Bounds on the spin states of a tetrahedron of two-orbital ions with seven electrons

The cluster has eight orbitals and seven electrons, with model parameters in eV:
- ions A, B, C and D: orbitals a and b at ε = 0, with b raised by 0.5; U = 2.5, J = 0.5
Each atom has Σ εᵢnᵢ + U Σ nᵢ↑nᵢ↓, plus Kanamori's (U − 5J/2)nᵢnⱼ − 2J Sᵢ·Sⱼ + J(c†ᵢ↑c†ᵢ↓cⱼ↓cⱼ↑ + h.c.) for each pair of its orbitals. The hopping −t Σσ (c†ᵢσ cⱼσ + h.c.) has t = 0.2 for A(a)–B(a), B(a)–C(a), C(a)–D(a), A(a)–D(a), A(a)–C(a) and B(a)–D(a); t = 0.1 for A(b)–B(b), B(b)–C(b), C(b)–D(b), A(b)–D(b), A(b)–C(b) and B(b)–D(b).

E(S) is this finite model's lowest energy with total spin S, measured from 4.5 eV, the rounded minimum without hopping. Which spin is lowest, and how much of the Hilbert space does a proof need?

Bounds are rounded outwards (lower ones down, upper ones up, after a tiny safety margin that can shift even round values). Unless stated otherwise, differences and percentages come from the printed numbers.

Write n(s) for an atom with n electrons and spin s. The atomic multiplets used below are
- A, B, C and D: 0(0) at 0; 1(1/2) at 0 and 0.5; 2(1) at 1.5; 2(0) at 2.293, 2.5 and 3.707; 3(1/2) at 5.5 and 6

Sort the states of spin S into classes by the multiplet on each atom, merging classes that differ by a symmetry of the bond pattern. If a state's parts have lengths xₖ, then ⟨H⟩ ≥ Σ fₖxₖ² − 2Σ τₖₗxₖxₗ, where fₖ is class k's atomic energy and τₖₗ, for l < k, is the norm of the hopping between two classes. So this comparison matrix's lowest eigenvalue bounds E(S) from below. H also conserves the parity of the electron count in each of {A(a), B(a), C(a), D(a)} and {A(b), B(b), C(b), D(b)}, so each parity sector can have its own matrix, and E(S) is at least the least of their bounds. Numerically a lowest state lies in (even, odd) for S = 1/2 and 7/2. There the matrix has 52 classes for S = 1/2 and one class for S = 7/2, of which the table lists the main ones. Hopping within a class lowers f by the amount shown.

class | A B C D | f | τ to earlier rows, S = 1/2 | τ to earlier rows, S = 7/2 | x² at the bound, S = 1/2 | true weight
1 | 2(1) 2(1) 2(1) 1(1/2) | 0 | 0.150 within | 0.100 within | 0.682 | 0.916
2 | 2(1) 2(1) 2(0) 1(1/2) | 1 | 0.112 to 1, 0.191 within | no such state | 0.076 | 0.010
3 | 2(1) 2(1) 2(0) 1(1/2) | 1.293 | 0.292 to 1, 0.131 to 2, 0.311 within | no such state | 0.095 | 0.034
4 | 2(1) 2(0) 2(0) 1(1/2) | 1.586 | 0.0765 to 3, 0.221 within | no such state | 0.003 | 0.0004
5 | 2(1) 2(0) 2(0) 1(1/2) | 2 | 0.141 to 2, 0.100 within | no such state | 0.006 | 0.0005
6 | 2(1) 2(0) 2(0) 1(1/2) | 2.293 | 0.261 to 2, 0.200 to 3, 0.0383 to 4, 0.185 to 5, 0.184 within | no such state | 0.012 | 0.0001
7 | 2(1) 2(1) 2(0) 1(1/2) | 2.707 | 0.121 to 1, 0.0541 to 2, 0.0354 to 3, 0.370 within | no such state | 0.005 | 0.002
8 | 2(1) 2(0) 2(0) 1(1/2) | 3 | 0.131 to 3, 0.100 to 4, 0.0653 to 6, 0.0541 to 7, 0.225 within | no such state | 0.003 | 0.0002
9 | 3(1/2) 2(1) 1(1/2) 1(1/2) | 5.5 + 1.5 + 0.5 − 4.5 = 3 | 0.490 to 1, 0.400 to 2, 0.392 to 3, 0.0707 to 4, 0.200 to 5, 0.277 to 6, 0.162 to 7, 0.141 to 8, 0.315 within | no such state | 0.068 | 0.021
10 | 3(1/2) 2(1) 1(1/2) 1(1/2) | 6 + 1.5 − 4.5 = 3 | 0.300 to 1, 0.233 to 2, 0.158 to 4, 0.112 to 5, 0.346 to 8, 0.188 within | no such state | 0.015 | 0.009
11 | 3(1/2) 2(0) 1(1/2) 1(1/2) | 4 | 0.346 to 2, 0.346 to 5, 0.277 to 6, 0.375 to 9, 0.212 within | no such state | 0.005 | 0.0002
12 | 3(1/2) 2(1) 2(1) 0(0) | 4 | 0.316 to 1, 0.141 to 2, 0.0924 to 3, 0.0383 to 7, 0.424 to 9, 0.200 within | no such state | 0.012 | 0.006
13 | 3(1/2) 2(0) 1(1/2) 1(1/2) | 5.5 + 2.293 + 0.5 + 0.5 − 4.5 = 4.293 | 0.450 to 3, 0.316 to 6, 0.320 to 9, 0.185 to 11, 0.102 within | no such state | 0.004 | 0.0002
14 | 3(1/2) 2(0) 1(1/2) 1(1/2) | 6 + 2.293 + 0.5 − 4.5 = 4.293 | 0.173 to 3, 0.143 to 4, 0.141 to 6, 0.277 to 8, 0.113 to 9, 0.320 to 10, 0.0653 to 11, 0.200 within | no such state | 0.002 | 0.0002
the rest | … | … | … | … | 0.012 | 0.0005

With their entries unrounded, the whole matrices' lowest eigenvalues are at least −0.549 and −0.101. Next, keep all states below a cut in f. Alone they give an upper bound. Keeping their coupling to the rest, whose own block is replaced by floors from its comparison matrix, gives a lower bound. For S = 1/2 the cuts keep 56, 340, 1620 and 2280 of 2352 states. The last row is a verified diagonalization, and the others took 50 s in all.

method | E(1/2) | E(3/2) | E(5/2) | E(7/2)
classes by charge alone | ≥ −0.562 | ≥ −0.553 | ≥ −0.407 | ≥ −0.101
classes by multiplet | ≥ −0.549 | ≥ −0.556 | ≥ −0.434 | ≥ −0.101
classes by multiplet and parity | ≥ −0.549 | ≥ −0.556 | ≥ −0.434 | ≥ −0.101
cut at 1 eV | [−0.549, −0.149] | [−0.556, −0.149] | [−0.370, −0.149] | [−0.101, −0.099]
cut at 3 eV | [−0.425, −0.217] | [−0.363, −0.202] | [−0.246, −0.165] | [−0.101, −0.099]
cut at 6 eV | [−0.346, −0.343] | [−0.307, −0.306] | [−0.232, −0.231] | [−0.101, −0.099]
cut at 10 eV | [−0.346, −0.345] | [−0.307, −0.306] | [−0.232, −0.231] | [−0.101, −0.099]
all states | [−0.3452, −0.3451] | [−0.3070, −0.3069] | [−0.2313, −0.2312] | [−0.1001, −0.0999]

For S = 1/2 the multiplet bound in the sector shown misses the last row's upper end by 0.2039 eV, or 59% of |E(1/2)|, which measures the gain from hopping. Making the true state's couplings between classes all negative accounts for 2% of the unrounded slack; that part is interference around loops of classes. Finer classes needn't help: for S = 3/2 and 5/2, splitting the charge classes by multiplet lowers the bound. The ground state is a doublet, and the quartet is 38.1 to 38.3 meV higher. Given its upper bound, the rows down to the cut at 6 eV already exclude the other spins shown. Comparing the bounds by multiplet and parity with each other would wrongly favour S = 3/2.

With every hopping scaled, the bound by multiplet and parity and a numerical eigenvector give these brackets.

factor | E(1/2) | E(3/2) | E(5/2) | E(7/2) | width/|E(1/2)|
0.25 | [−0.0529, −0.0501] | [−0.0533, −0.0473] | [−0.0520, −0.0425] | [−0.02501, −0.02499] | 5.6%
0.5 | [−0.146, −0.125] | [−0.148, −0.114] | [−0.138, −0.095] | [−0.05001, −0.04999] | 17%
1.5 | [−1.370, −0.646] | [−1.344, −0.572] | [−0.884, −0.412] | [−0.15001, −0.14999] | 112%
2 | [−2.480, −1.014] | [−2.364, −0.905] | [−1.440, −0.642] | [−0.20001, −0.19999] | 145%